One electron on the bare nuclei of C₅H₅NO₂ (SMILES NC(=O)c1ccco1)

The 13 nuclei of C₅H₅NO₂ are fixed by this idealized Z-matrix, in bohr and degrees:
N1
C2 N1 2.6
O3 C2 2.3 N1 120
C4 C2 2.75 N1 115 O3 180
C5 C4 2.6 C2 131 N1 180
C6 C5 2.65 C4 107 C2 180
C7 C6 2.6 C5 106 C4 0
O8 C7 2.55 C6 111 C5 0
H9 N1 1.9 C2 119 O3 0
H10 N1 1.9 C2 121 O3 180
H11 C5 2.05 C4 125 C2 0
H12 C6 2.05 C5 128 C4 180
H13 C7 2.05 C6 134 C5 180
One nonrelativistic electron in ℝ³ has H = −½Δ − Σ Zᵢ/rᵢ in atomic units. We enclose the deepest levels of this ion, C₅H₅NO₂⁵⁷⁺.

Bounds are rounded outwards (lower ones down, upper ones up). Percentages come from the printed numbers.

Near a nucleus Z, the other 12 attract by Φ + U₁ + U₂ + …, where the multipole Uₗ has the angular mean square (Mₗrˡ)²/(2l+1), so M₁ is the field. Its 1s level should be near e = −Z²/2 − Φ. Distances are shown rounded, but all sums use them unrounded.
N1: Φ = 6/2.6 + 8/4.25 + 6/4.51 + 6/7.04 + 6/8.61 + 6/7.64 + 8/5.13 + 2×1/1.9 + 1/8.09 + 1/10.7 + 1/8.93 ≈ 10.798, so e ≈ −35.298. The fields, 0.89 from C2, 0.44 from O3, 0.30 from O8, 0.29 from C4 and 8 more, combine to M₁ = 1.68; M₂ = 0.503 and M₃ = 0.223.
C2: Φ = 7/2.6 + 8/2.3 + 6/2.75 + 6/4.87 + 6/6.93 + 6/6.73 + 8/4.62 + 1/3.89 + 1/3.93 + 1/5.59 + 1/8.88 + 1/8.45 ≈ 13.993, so e ≈ −31.993. The fields, 1.5 from O3, 1.0 from N1, 0.79 from C4, 0.37 from O8 and 8 more, combine to M₁ = 0.316; M₂ = 0.832 and M₃ = 0.442.
O3: Φ = 7/4.25 + 6/2.3 + 6/4.48 + 6/5.78 + 6/8.26 + 6/8.61 + 8/6.77 + 1/4.68 + 1/5.96 + 1/5.67 + 1/10.0 + 1/10.5 ≈ 9.993, so e ≈ −41.993. The fields, 1.1 from C2, 0.39 from N1, 0.30 from C4, 0.18 from C5 and 8 more, combine to M₁ = 2.20; M₂ = 0.623 and M₃ = 0.226.
C4: Φ = 7/4.51 + 6/2.75 + 8/4.48 + 6/2.6 + 6/4.22 + 6/4.13 + 8/2.60 + 1/6.26 + 1/4.82 + 1/4.13 + 1/6.22 + 1/6.02 ≈ 14.713, so e ≈ −32.713. The fields, 1.2 from O8, 0.89 from C5, 0.79 from C2, 0.40 from O3 and 8 more, combine to M₁ = 0.586; M₂ = 0.752 and M₃ = 0.305.
C5: Φ = 7/7.04 + 6/4.87 + 8/5.78 + 6/2.6 + 6/2.65 + 6/4.19 + 8/4.25 + 1/8.68 + 1/7.41 + 1/2.05 + 1/4.23 + 1/6.23 ≈ 12.634, so e ≈ −30.634. The fields, 0.89 from C4, 0.85 from C6, 0.44 from O8, 0.34 from C7 and 8 more, combine to M₁ = 1.78; M₂ = 0.552 and M₃ = 0.234.
C6: Φ = 7/8.61 + 6/6.93 + 8/8.26 + 6/4.22 + 6/2.65 + 6/2.6 + 8/4.24 + 1/10.4 + 1/8.43 + 1/4.23 + 1/2.05 + 1/4.29 ≈ 11.698, so e ≈ −29.698. The fields, 0.89 from C7, 0.85 from C5, 0.44 from O8, 0.34 from C4 and 8 more, combine to M₁ = 1.91; M₂ = 0.524 and M₃ = 0.231.
C7: Φ = 7/7.64 + 6/6.73 + 8/8.61 + 6/4.13 + 6/4.19 + 6/2.6 + 8/2.55 + 1/9.54 + 1/6.92 + 1/6.19 + 1/4.15 + 1/2.05 ≈ 12.206, so e ≈ −30.206. The fields, 1.2 from O8, 0.89 from C6, 0.35 from C4, 0.34 from C5 and 8 more, combine to M₁ = 2.03; M₂ = 0.601 and M₃ = 0.294.
O8: Φ = 7/5.13 + 6/4.62 + 8/6.77 + 6/2.60 + 6/4.25 + 6/4.24 + 6/2.55 + 1/7.03 + 1/4.40 + 1/6.22 + 1/6.21 + 1/3.89 ≈ 12.279, so e ≈ −44.279. The fields, 0.92 from C7, 0.89 from C4, 0.33 from C6, 0.33 from C5 and 8 more, combine to M₁ = 1.80; M₂ = 0.550 and M₃ = 0.219.

Cutting space into disjoint balls and their exterior, with Neumann conditions, lowers every level. For a nucleus alone in a ball of radius d, the slopes of hydrogen's regular s and p solutions at Zd give floors, in units of Z²: O (d = 0.7) has its first two levels above −0.503×64 and −0.181×64; N (d = 0.8) has its first two levels above −0.503×49 and −0.181×49; C (d = 0.8) has its first two levels above −0.509×36 and −0.193×36; H (d = 0.5) has no level under −3.056. In C4's ball the others attract by at most Σ Z/(distance − 0.8) ≈ 7/3.71 + 6/1.95 + 8/3.68 + 6/1.8 + 6/3.42 + 6/3.33 + 8/1.80 + 1/5.46 + 1/4.02 + 1/3.33 + 1/5.42 + 1/5.22, which rounds up to 19.6. The exterior's potential is harmonic, so it is lowest on some ball's surface. For each ball, here are that attraction, the floors under its first two levels, and the floor under the potential on its surface.
ball | others | first | second | surface
N1 | 14.0 | −38.7 | −22.9 | −22.8
C2 | 19.0 | −37.4 | −26.0 | −26.5
O3 | 12.3 | −44.5 | −23.9 | −23.8
C4 | 19.6 | −38.0 | −26.6 | −27.1
C5 | 16.5 | −34.9 | −23.5 | −24.0
C6 | 15.3 | −33.7 | −22.3 | −22.8
C7 | 16.1 | −34.5 | −23.1 | −23.6
O8 | 15.4 | −47.6 | −27.0 | −26.9
H10 (the worst H) | 15.0 | −18.1 | – | −17.0
So at most 8 levels lie under ρ = −27.1, set by C4's surface, and the ground energy is at least −47.6, against −1682 for the united atom.

With that count, Temple's lower bound lies about σ²/(−27.1 − e) under the energy of a trial function with variance σ². A plain 1s has σ² ≈ M₁²/Z² + 9M₂²/2Z⁴ + 45M₃²/Z⁶. The factor 1 + Σ Uₗ(1/(lZ²) + r/((l+1)Z)), over l ≤ L, cancels those multipoles and gains about 9M₁²/4Z⁴ + 15M₂²/2Z⁶ + 525M₃²/8Z⁸.
N1: σ² ≈ 1.68²/49 + 0.503²/534 + 0.223²/2614 ≈ 0.058, and with every remainder bounded it is at most 0.059, costing 0.059/8.20 = 0.0072. Polarizing gains 0.0026 + 1.6×10⁻⁵ + 5.7×10⁻⁷, and leaves σ² ≤ 0.00075, 8.9×10⁻⁵, 6.4×10⁻⁵ for L = 1, 2, 3.
C2: σ² ≈ 0.316²/36 + 0.832²/288 + 0.442²/1037 ≈ 0.0054, and with every remainder bounded it is at most 0.0056, costing 0.0056/4.89 = 0.0011. Polarizing gains 0.00017 + 0.00011 + 7.6×10⁻⁶, and leaves σ² ≤ 0.0028, 0.00025, 2.8×10⁻⁵ for L = 1, 2, 3.
O3: σ² ≈ 2.20²/64 + 0.623²/910 + 0.226²/5825 ≈ 0.076, and with every remainder bounded it is at most 0.077, costing 0.077/14.9 = 0.0052. Polarizing gains 0.0027 + 1.1×10⁻⁵ + 2.0×10⁻⁷, and leaves σ² ≤ 0.00069, 7.1×10⁻⁵, 5.7×10⁻⁵ for L = 1, 2, 3.
C4: σ² ≈ 0.586²/36 + 0.752²/288 + 0.305²/1037 ≈ 0.012, and with every remainder bounded it is at most 0.012, costing 0.012/5.61 = 0.0021. Polarizing gains 0.00060 + 9.1×10⁻⁵ + 3.6×10⁻⁶, and leaves σ² ≤ 0.0022, 0.00013, 1.9×10⁻⁵ for L = 1, 2, 3.
C5: σ² ≈ 1.78²/36 + 0.552²/288 + 0.234²/1037 ≈ 0.089, and with every remainder bounded it is at most 0.090, costing 0.090/3.53 = 0.025. Polarizing gains 0.0055 + 4.9×10⁻⁵ + 2.1×10⁻⁶, and leaves σ² ≤ 0.0018, 0.00034, 0.00027 for L = 1, 2, 3.
C6: σ² ≈ 1.91²/36 + 0.524²/288 + 0.231²/1037 ≈ 0.10, and with every remainder bounded it is at most 0.11, costing 0.11/2.60 = 0.042. Polarizing gains 0.0063 + 4.4×10⁻⁵ + 2.1×10⁻⁶, and leaves σ² ≤ 0.0019, 0.00041, 0.00034 for L = 1, 2, 3.
C7: σ² ≈ 2.03²/36 + 0.601²/288 + 0.294²/1037 ≈ 0.12, and with every remainder bounded it is at most 0.12, costing 0.12/3.11 = 0.039. Polarizing gains 0.0072 + 5.8×10⁻⁵ + 3.4×10⁻⁶, and leaves σ² ≤ 0.0024, 0.00057, 0.00045 for L = 1, 2, 3.
O8: σ² ≈ 1.80²/64 + 0.550²/910 + 0.219²/5825 ≈ 0.051, and with every remainder bounded it is at most 0.052, costing 0.052/17.2 = 0.0030. Polarizing gains 0.0018 + 8.7×10⁻⁶ + 1.9×10⁻⁷, and leaves σ² ≤ 0.00040, 3.5×10⁻⁵, 2.5×10⁻⁵ for L = 1, 2, 3.

Lehmann's method treats the 8 functions together: if (H−λ)(H−ρ) is negative on the span of m of them, m levels lie between λ and ρ. Terms between sites are bounded by Cauchy–Schwarz. This and Ritz's upper bounds take 1.1 s of interval arithmetic. The table has each level's enclosure without polarization, its widths before rounding as L grows, and the best enclosure.
level | near | L=0 | widths at L=1, 2, 3 | best | width/Φ
1 | O8 | [−44.2824, −44.2793] | 2×10⁻⁵, 2×10⁻⁶, 1×10⁻⁶ | [−44.281184, −44.281182] | 2×10⁻⁵%
2 | O3 | [−41.9979, −41.9927] | 5×10⁻⁵, 4×10⁻⁶, 3×10⁻⁶ | [−41.995412, −41.995408] | 4×10⁻⁵%
3 | N1 | [−35.3050, −35.2978] | 9×10⁻⁵, 1×10⁻⁵, 7×10⁻⁶ | [−35.300516, −35.300508] | 7×10⁻⁵%
4 | C4 | [−32.7147, −32.7125] | 0.0004, 2×10⁻⁵, 4×10⁻⁶ | [−32.713216, −32.713211] | 3×10⁻⁵%
5 | C2 | [−31.9943, −31.9931] | 0.0006, 5×10⁻⁵, 8×10⁻⁶ | [−31.993445, −31.993436] | 6×10⁻⁵%
6 | C5 | [−30.659, −30.633] | 0.0005, 9×10⁻⁵, 7×10⁻⁵ | [−30.63917, −30.63909] | 0.0006%
7 | C7 | [−30.244, −30.205] | 0.0007, 0.0002, 0.0001 | [−30.2131, −30.2129] | 0.002%
8 | C6 | [−29.738, −29.697] | 0.0007, 0.0001, 0.0001 | [−29.7044, −29.7042] | 0.002%

The O levels spread over at least 2.28, from O8 up to O3. The C levels spread over at least 3.00, from C4 up to C6. To more digits C7's e is in [−30.2056586, −30.2056585], so level 7 lies between 0.00724 and 0.00745 below it. The balls' −47.6 was 7.5% too low.